Two-electron density-matrix bounds for silyldiazene (H₃SiNNH), (8e, 8o)

The model geometry is Cs, with these bond lengths in Å: N1–N2 1.24; Si–N2 1.81; N1–H1 1.04; Si–H2, Si–H4 1.49; Si–H3 1.49. Angles: N1–N2–Si 117°, H3–Si–N2 114°, H2–Si–N2 106°, H1–N1–N2 108°. Dihedrals: H2–Si–N2–N1 −122°, N1–N2–Si–H3 0°, H1–N1–N2–Si 180°. H is the Coulomb Hamiltonian of 8 electrons in the 8 natural orbitals of a ¹A′ CASSCF/cc-pVDZ solution, with 12 inner orbitals (11 a′, 1 a″) kept full. This finite model is defined by its integrals in double precision, and its lower bounds say nothing about the continuum.

Orbitals (Cs labels; main atomic weights):
1 (a′): σ(Si–H); Si 3s 38%, H2/H4 1s 32%
2 (a″): σ(Si–H2, Si–H4); H2/H4 1s 57%, Si 3p 40%
3 (a′): σ(Si–H3); H3 1s 39%, Si 3p 39%
4 (a″): π(N1–N2); N1 2p 50%, N2 2p 48%
5 (a″): π*(N1–N2); N1 2p 50%, N2 2p 49%
6 (a′): σ*(Si–H); Si 3s 42%, H2/H4 1s 31%
7 (a″): σ*(Si–H2, Si–H4); Si 3p 52%, H2/H4 1s 39%
8 (a′): σ*(Si–H3); Si 3p 52%, H3 1s 25%

The determinant Φ with occupations |22220000⟩ lies at −400.1014 hartree. E is H's lowest singlet eigenvalue, in millihartree (mEh) from there, and −E will be called the correlation energy. How closely does each positivity condition bound E, and what does it forbid?

Energy bounds are rounded outwards (lower ones down, upper ones up). The gaps and percentages that follow come from the printed numbers, and are rounded down where marked ≥.

⟨H⟩ is linear in the one- and two-electron density matrices (the moments), so its minimum under conditions that every state obeys is a lower bound, here certified in interval arithmetic. The minimizing moments are called the optimum. With annihilators a, occupations n = a†a and their total N, ⟨B†B⟩ ≥ 0 for any linear combination B of monomials aa (D), a†a† (Q) or a†a (G). For aaa (T1) or a†aa (T2), the three-electron terms cancel in ⟨B†B + BB†⟩ ≥ 0. The moments are spin-invariant, and obey the sum rules ⟨X(N − 8)⟩ = ⟨XS_z⟩ = 0 for X = 1 or a†a. So the 8 electrons form 10 singlet and 18 triplet pairs, as do the 8 holes. The 580 distinct moments fill blocks of these sizes.
operators | A′ | A″
D, Q, spin 0 | 20 | 16
D, Q, spin 1 | 12 | 16
G, spin 0 | 32 | 32
G, spin 1 | 32 | 32
T1, spin 1/2 | 84 | 84
T1, spin 3/2 | 28 | 28
T2, spin 1/2 | 256 | 256
T2, spin 3/2 | 112 | 112

H couples Φ by V = 172 mEh to a function with occupations |22202000⟩ that lies Δ = 694 above it, so those two alone reach about Δ/2 − √(V² + Δ²/4) = −40. Full CI (900 ¹A′ functions) gives a state Ψ with the leading weights |22220000⟩ 0.921, |22202000⟩ 0.050, |12120101⟩ 0.0042, |11220110⟩ 0.0038, |20220020⟩ 0.0025, |22020200⟩ 0.0024 and occupations 1.985, 1.979, 1.978, 1.896, 0.104, 0.026, 0.016, 0.016. Ψ proves E ≤ −82.2211 and is numerically exact, so a lower bound's gap to that is its own slack. Among cheaper upper bounds, CISD (81 functions) gives −78.4, CISDT (289 functions) gives −78.5 and CISDTQ (611 functions) gives −82.164.

In the ladder, Pauli caps each spin orbital at one electron. An eigenvalue is the least value of a condition's mean square over B with coefficients of norm 1, and the last column has those below −10⁻⁵ of the next two conditions, at each optimum.
conditions | E ≥ | gap | gap over −E | seconds | eigenvalues
D | −2230 | 2147.7789 | 2612% | 0.3 | Q −3.0, G −12
D+Pauli | −1669 | 1586.7789 | 1930% | 0.3 | Q −1.0, G −5.9
DQ | −134.7 | 52.4789 | 64% | 0.3 | G −0.40, T1 −0.072
DG | −87.54 | 5.3189 | 6.5% | 0.5 | Q −0.024, T1 −0.021
DQG | −86.27 | 4.0489 | 4.9% | 0.5 | T1 −0.0044, T2 −0.0066
DQG+T1 | −82.770 | 0.5489 | 0.67% | 1.3 | T2 −0.0012
DQG+T2 | −82.2416 | 0.0205 | 0.025% | 7.4 | –
DQG+T1+T2 | −82.2410 | 0.0199 | 0.024% | 9.7 | –

D alone lets orbital 1 [σ(Si–H)] hold 3.86 electrons, and Pauli closes 26% of the D gap.

The D+Pauli optimum violates Q, for example on orbital 1 [σ(Si–H)]. For B = a†₁↑a†₁↓, B†B = (1−n₁↑)(1−n₁↓) = 1 − n₁↑ − n₁↓ + n₁↑n₁↓ has the mean 0.002 in Ψ, but −0.987 in that optimum. In all, Q closes 97% of the D+Pauli gap. Imposing this inequality alone gives E ≥ −1656, or 0.8% of the gain from Q.

The DQ optimum violates G, for example on orbitals 3 [σ(Si–H3)], 4 [π(N1–N2)], 5 [π*(N1–N2)] and 8 [σ*(Si–H3)]. Take B₁ = a†₅↑a₄↑, B₂ = a†₄↓a₅↓ and B₃ = a†₃↑a₈↑.
rounded mean of | Ψ | DQ
B₁†B₁ = n₄↑(1−n₅↑) = n₄↑ − n₄↑n₅↑ | 0.948 | 0.951
B₂†B₂ = (1−n₄↓)n₅↓ = n₅↓ − n₄↓n₅↓ | 0.052 | 0.049
B₃†B₃ = (1−n₃↑)n₈↑ = n₈↑ − n₃↑n₈↑ | 0.005 | 0.016
B₁†B₂ = a†₄↑a₅↑a†₄↓a₅↓ = a†₄↑a†₄↓a₅↓a₅↑ | −0.221 | −0.223
B₁†B₃ = a†₄↑a₅↑a†₃↑a₈↑ = −a†₃↑a†₄↑a₈↑a₅↑ | −0.004 | −0.142
B₂†B₃ = a†₅↓a₄↓a†₃↑a₈↑ = −a†₃↑a†₅↓a₈↑a₄↓ | 0.001 | −0.005
For B = B₁ + 2B₂ + 2B₃, the last column gives ⟨B†B⟩ = 0.951 + 4×0.049 + 4×0.016 − 4×0.223 − 4×0.142 − 8×0.005 = −0.289, against 0.284 in Ψ. In all, G closes 92% of the DQ gap. Imposing this 3×3 block alone gives E ≥ −132.4, or 4.7% of the gain from G. All of G on these 4 orbitals gives E ≥ −128.9, or 12% of that gain.

The DG optimum violates Q, for example on orbitals 1 [σ(Si–H)], 4 [π(N1–N2)] and 5 [π*(N1–N2)]. Take B₁ = a†₁↑a†₁↓ and B₂ = a†₄↑a†₅↓.
rounded mean of | Ψ | DG
B₁†B₁ = (1−n₁↑)(1−n₁↓) = 1 − n₁↑ − n₁↓ + n₁↑n₁↓ | 0.002 | 0.005
B₂†B₂ = (1−n₄↑)(1−n₅↓) = 1 − n₄↑ − n₅↓ + n₄↑n₅↓ | 0.000 | 0.000
B₁†B₂ = a₁↓a₁↑a†₄↑a†₅↓ = a†₄↑a†₅↓a₁↓a₁↑ | 0.000 | 0.007
In the last column B₂ has a mean square of about zero, which by Cauchy–Schwarz leaves no room for such a cross term. For B = B₁ − B₂, ⟨B†B⟩ = 0.005 + 0.000 − 2×0.007 = −0.009, against 0.002 in Ψ. In all, Q closes 24% of the DG gap. Imposing this 2×2 block alone gives E ≥ −87.51, or 2.4% of the gain from Q. All of Q on these 3 orbitals gives E ≥ −87.50, or 3.1% of that gain.

The DQG optimum violates T1, for example on orbitals 4 [π(N1–N2)], 5 [π*(N1–N2)] and 6 [σ*(Si–H)]. Take B₁ = a₆↑a₅↓a₄↑ and B₂ = a₆↓a₅↑a₄↑ (braces are anticommutators).
rounded mean of | Ψ | DQG
{B₁†, B₁} = n₄↑n₅↓n₆↑ + (1−n₄↑)(1−n₅↓)(1−n₆↑) = 1 − n₄↑ − n₅↓ − n₆↑ + n₄↑n₅↓ + n₄↑n₆↑ + n₅↓n₆↑ | 0.0003 | 0.0000
{B₂†, B₂} = n₄↑n₅↑n₆↓ + (1−n₄↑)(1−n₅↑)(1−n₆↓) | 0.0002 | −0.0002
{B₁†, B₂} = [n₄↑ + (1−n₄↑)]a†₅↓a†₆↑a₆↓a₅↑ = a†₅↓a†₆↑a₆↓a₅↑ | −0.0001 | 0.0013
The last column's −0.0002 for B₂ is already impossible, and the cross term makes it worse. For B = B₁ − B₂, ⟨B†B + BB†⟩ = 0.0000 − 0.0002 − 2×0.0013 = −0.0028, against 0.0007 in Ψ. In all, T1 closes 86% of the DQG gap. Imposing this 2×2 block alone gives E ≥ −86.25, or 0.6% of the gain from T1. All of T1 on these 3 orbitals gives E ≥ −86.23, or 1.1% of that gain.

The DQG optimum violates T2, for example on orbitals 4 [π(N1–N2)], 5 [π*(N1–N2)] and 6 [σ*(Si–H)]. Take B₁ = a†₆↓a₅↓a₄↑ and B₂ = a†₆↑a₅↑a₄↑.
rounded mean of | Ψ | DQG
{B₁†, B₁} = n₄↑n₅↓(1−n₆↓) + (1−n₄↑)(1−n₅↓)n₆↓ = n₆↓ + n₄↑n₅↓ − n₄↑n₆↓ − n₅↓n₆↓ | 0.0004 | −0.0001
{B₂†, B₂} = n₄↑n₅↑(1−n₆↑) + (1−n₄↑)(1−n₅↑)n₆↑ | 0.0004 | −0.0003
{B₁†, B₂} = −[n₄↑ + (1−n₄↑)]a†₅↓a†₆↑a₆↓a₅↑ = −a†₅↓a†₆↑a₆↓a₅↑ | 0.0001 | −0.0013
The last column's −0.0003 for B₂ is already impossible, and the cross term makes it worse. For B = B₁ + B₂, ⟨B†B + BB†⟩ = −0.0001 − 0.0003 − 2×0.0013 = −0.0030, against 0.0010 in Ψ. In all, T2 closes 99.5% of the DQG gap. Imposing this 2×2 block alone gains next to nothing. All of T2 on these 3 orbitals gives E ≥ −86.24, or 0.7% of the gain from T2.

T2 closes 96% of the DQG+T1 gap. Its eigenvalue −0.0012 at that optimum belongs to B = 0.36 n₅↓a₅↑ − 0.35 n₄↓a₄↑ + 0.35 n₅↓a₄↑ − 0.32 n₄↑a₅↑ + 0.30 n₅↑a₄↑ + …

The optima's moments, here and above, are uncertified. In this selection, n with no arrow counts both spins, and S is an orbital's spin.
rounded mean of | Ψ | DQG+T1+T2 | DQG+T1 | DQG | DQ
n₁ | 1.985 | 1.985 | 1.985 | 1.982 | 1.967
n₂ | 1.979 | 1.978 | 1.978 | 1.977 | 1.966
n₃ | 1.978 | 1.978 | 1.977 | 1.977 | 1.964
n₄ | 1.896 | 1.896 | 1.896 | 1.895 | 1.902
n₅ | 0.104 | 0.104 | 0.105 | 0.106 | 0.099
n₆ | 0.026 | 0.026 | 0.026 | 0.025 | 0.036
n₇ | 0.016 | 0.016 | 0.016 | 0.019 | 0.033
n₈ | 0.016 | 0.016 | 0.016 | 0.018 | 0.033
a†₅↑a†₅↓a₄↓a₄↑ | −0.221 | −0.221 | −0.221 | −0.221 | −0.223
a†₇↑a†₇↓a₂↓a₂↑ | −0.051 | −0.051 | −0.052 | −0.058 | −0.130
a†₆↑a†₆↓a₃↓a₃↑ | −0.050 | −0.050 | −0.051 | −0.054 | −0.060
S₆·S₈ | −0.005 | −0.005 | −0.005 | −0.005 | −0.001
S₆·S₇ | −0.005 | −0.005 | −0.004 | −0.004 | 0.002

So −82.2410 ≤ E ≤ −82.2211. CISD provably holds at least 78.4/86.27 ≥ 90.8% of the correlation energy by DQG, and 78.4/82.2410 ≥ 95.3% by DQG+T1+T2.